The vertical singlet–triplet gap of cyclic S₂N₂, by partitioning

S₂N₂ is a rhombus with S on the y axis and N on the z axis. It has S–N = 1.67 Å and ∠NSN = 90°. Ĥ is the Coulomb Hamiltonian of 22 electrons (24 more are frozen) in 13 orbitals: 5ag² 3b₁u² 4b₂u² 6ag² 2b₃g² 7ag² 2b₃u² 5b₂u² 4b₁u² 2b₁g² 1b₂g² of Hartree–Fock (RHF) in cc-pVDZ, and the lowest 2 of the 5 virtual combinations closest to the STO-3G space. Its rounded integrals define a finite-basis problem, not the continuum one. Energies are in mEh, with totals counted from E(RHF) = −903.806 Eh. The Fock levels are 5ag −1357, 3b₁u −1117 (80% on N), 4b₂u −997 (80% on S), 6ag −724 (65% on S), 2b₃g −656 (54% on N), 7ag −619 (64% on N), 2b₃u −617 (57% on S), 5b₂u −469 (70% on S), 4b₁u −448 (91% on N), 2b₁g −388 (100% on S), 1b₂g −387 (100% on N), 3b₃u 87 (57% on N) and 5b₁u 224 (71% on S). Percentages are uncertified weights of orbitals on sets of like atoms and, below, of vectors in excitations i → a of the RHF determinant (only the largest are listed). The active orbitals are then relaxed to minimize the mean energy of the two states below (CASSCF), and keep their names.

Bound G = E(triplet) − E(singlet) between the lowest states of each spin in these orbitals (labels in D₂h), from growing sets of perturbatively selected configurations. Bounds are rounded outwards. Widths are taken from the printed bounds; other table entries, intermediate steps and diagnostics use unrounded values.

As an exception, the bounds on G come from the printed bounds on the two energies. The Ritz bound U is rounded up.

Each set starts from the heaviest configuration in its spin's lowest state, as found by an untimed diagonalization. The kept configurations give a Ritz bound U, with residual r. Replacing Ĥ's block among the others by anything smaller gives a lower bound, as a small Schur complement. Two choices are a flat floor q, and a scaled diagonal U + κ(D − U), with D each configuration's mean energy. The best q and κ are found from that whole block, and proved by Cholesky factorizations. For small r, the scaled bound is usually about U − e₂/κ, where e₂ = Σr²/(D − U) is the second-order correction.

The singlet (344 ¹Ag states) starts from RHF's occupations. Its largest second-order terms are 46.5 (1b₂g² → 3b₃u²), 9.97 (2b₃g 2b₁g → 3b₃u 5b₁u) and 8.24 (2b₁g² → 3b₃u²). With a residual norm of 260.93 and q = 191, the flat bound is 101.44 − √(89.56² + 260.93²) ≈ −174.5.
kept | ms | U | ‖r‖ | q | flat bound | e₂ | κ | scaled bound | state that limits κ
1 | 16 | 11.9 | 261 | 191 | −174.5 | 103 | 0.40 | −141.3 | 36% 1b₂g² → 3b₃u²
5 | 14 | −42.5 | 173 | 252 | −123.5 | 28.3 | 0.56 | −89.8 | 61% 4b₁u → 5b₁u
12 | 14 | −54.8 | 147 | 270 | −112.9 | 15.7 | 0.60 | −81.0 | 62% 4b₁u² → 3b₃u²
34 | 15 | −66.0 | 78.9 | 551 | −76.8 | 3.81 | 0.64 | −72.3 | 23% 2b₁g² 1b₂g² → 3b₃u² 5b₁u²
76 | 18 | −69.04 | 36.2 | 689 | −70.89 | 0.687 | 0.72 | −70.04 | 25% 4b₁u² 2b₁g² → 3b₃u² 5b₁u²
156 | 32 | −69.612 | 11.4 | 773 | −69.774 | 0.0580 | 0.77 | −69.691 | 32% 5b₂u² 4b₁u² → 3b₃u² 5b₁u²
With 76 kept, the scaled bound is 0.37 under the uncertified −69.668, and the flat one 1.2.

The triplet (380 ³B₁u states) starts from 1b₂g → 3b₃u. Its largest second-order terms are 17.7 (2b₃u 1b₂g → 3b₃u²), 4.57 (2b₃g 2b₁g 1b₂g → 3b₃u² 5b₁u) and 2.49 (2b₃g² 1b₂g → 3b₃u 5b₁u²). With a residual norm of 185.20 and q = 336, the flat bound is 192.19 − √(143.81² + 185.20²) ≈ −42.3.
kept | ms | U | ‖r‖ | q | flat bound | e₂ | κ | scaled bound | state that limits κ
1 | 18 | 48.4 | 185 | 336 | −42.3 | 41.7 | 0.56 | −15.0 | 47% 7ag → 5b₁u
5 | 18 | 29.0 | 148 | 337 | −30.7 | 17.7 | 0.58 | −0.3 | 47% 7ag → 5b₁u
15 | 17 | 21.8 | 114 | 345 | −16.2 | 9.35 | 0.63 | 6.8 | 57% 7ag → 5b₁u
38 | 18 | 14.6 | 52.7 | 348 | 5.9 | 1.94 | 0.67 | 11.5 | 35% 7ag → 5b₁u
83 | 23 | 12.70 | 17.1 | 370 | 11.78 | 0.162 | 0.73 | 12.46 | 22% 7ag 4b₁u 2b₁g² → 3b₃u² 5b₁u²
171 | 37 | 12.545 | 4.51 | 745 | 12.514 | 0.0105 | 0.76 | 12.529 | 31% 6ag 4b₁u² → 3b₃u² 5b₁u
With 83 kept, the scaled bound is 0.074 under the uncertified 12.534, and the flat one 0.75. Ignoring the signs outside the kept 83, as Gershgorin's discs do, would cut κ from 0.73 to 0.17.

Factorizations show that no other symmetry of either spin in this space falls below its bound. Row by row, with the better lower bound, G lies in [−26.9, 189.7], [42.2, 118.8], [61.6, 102.8], [77.5, 86.9], [81.50, 82.74] and [82.141, 82.236]. The last is [2.2351, 2.2378] eV, with a width of 0.12% of the uncertified |G| = 82.20 mEh. In this space the singlet is lower, as row 2 is the first to show.

Varying S–N, with new orbitals and about 45% kept:
S–N | singlet | energy | triplet | energy | G
1.50 Å | ¹Ag, 94% RHF's occupations | [7.206, 7.247] | ³B₁u, 97% 1b₂g → 3b₃u | [164.961, 164.977] | [157.714, 157.771]
1.67 Å | ¹Ag, 87% RHF's occupations | [−69.691, −69.612] | ³B₁u, 95% 1b₂g → 3b₃u | [12.529, 12.545] | [82.141, 82.236]
1.80 Å | ¹Ag, 77% RHF's occupations | [−38.88, −38.76] | ³B₁u, 93% 1b₂g → 3b₃u | [5.745, 5.760] | [44.505, 44.640]
2.00 Å | ¹Ag, 59% RHF's occupations | [61.140, 61.229] | ³B₁u, 86% 1b₂g → 3b₃u | [75.782, 75.795] | [14.553, 14.655]

So G falls at each step from 1.50 Å to 2.00 Å.